Free energy of a five-colour vertex model on the square lattice

Each edge of the infinite square lattice has one of the colours a, b, c, d, e. Counting the distinct colours on its four edges, a vertex has Boltzmann weight 1 with one colour or two colours; 2 with three colours; and is otherwise forbidden. Bound κ = lim Z^(1/N), where Z sums these weights on a rectangle of N vertices, with the outgoing edges free. The free energy per vertex is −kT ln κ.

Bounds are rounded outwards (lower ones down, upper ones up). Gaps and percentages come from the printed numbers.

Let λₙ and μₙ be the growth factors of Z per row on an open strip and on a cylinder, with rows of n vertices. Building Z column by column instead uses a matrix S that is symmetric, because the weights are mirror symmetric. Rayleigh's principle for S, with half of a strip as trial vector, gives κ^(n−m) ≥ λₙ/λₘ for even m < n, and tr Sⁿ gives κⁿ ≤ μₙ for even n (Calkin–Wilf).

Each growth factor is the top eigenvalue of a transfer matrix T, in which a row stands for the n edges that lead to the next. Rows equivalent under spatial symmetry or any permutation of the states form one class. Entry (i, j) sums the weights of all rows of class j that can follow one of class i. Rows that are forbidden, or that nothing can follow, are left out.

With no vertices a row is one free edge, so λ₀ = 5.
Strip of 1, on a alone: λ₁ = 173.
Strip of 2, on aa, ab: T = [1225 4768; 1192 4792], so λ₂ = (6017 + √35457313)/2 ≈ 5985.8.
Cylinder of 2, joined both ways round, on aa, ab: T = [317 908; 227 965], so μ₂ = 641 + 2√77773 ≈ 1198.8.
Strip of 3, on aaa, aab, aba, abc: T = [8633 67504 32900 98544; 8438 66808 33038 99018; 8225 66076 33251 99444; 8212 66012 33148 99606] maps (2, 2, 2, 2) to (415162, 414604, 413992, 413956), so 413956/2 ≤ λ₃ ≤ 415162/2. Numerically, λ₃ ≈ 207109.
Cylinder of 3, on aaa, aab, abc: T = [1717 20460 19356; 1705 19977 19794; 1613 19794 19953] maps (2, 2, 2) to (83066, 82952, 82720), so 82720/2 ≤ μ₃ ≤ 83066/2. Numerically, μ₃ ≈ 41423.

Each eigenvalue lies between a Rayleigh quotient and the largest ratio (Tv)ᵢ/vᵢ of a positive vector (Collatz–Wielandt), and what follows uses those enclosures unrounded, or the exact values. The table takes the best m, and gives the least gap so far in ln κ over the estimated entropy, Δ ≈ 2.97 per vertex. The times at n = 3 and 5 include finding μₙ.
n | m | κ ≥ | κ ≤ | gap/Δ | time
1 | 0 | 34.6000 | – | – | <0.01 s
2 | 0 | 34.6000 | 34.6231 | 0.022% | <0.01 s
3 | 2 | 34.6000 | – | 0.022% | 0.01 s
4 | 2 | 34.6000126 | 34.6000160 | 3.3×10⁻⁶% | 0.08 s
5 | 4 | 34.6000126 | – | 3.3×10⁻⁶% | 0.3 s
6 | 4 | 34.60001264627 | 34.60001264697 | 6.8×10⁻¹⁰% | 2 s

Altogether 3.543854047562 ≤ ln κ ≤ 3.543854047583. Averaging each vertex weight independently, like Pauling, gives κ ≈ 25 × 865/625 = 34.600, whose logarithm lies 1.2×10⁻⁵% of Δ below the lower bound.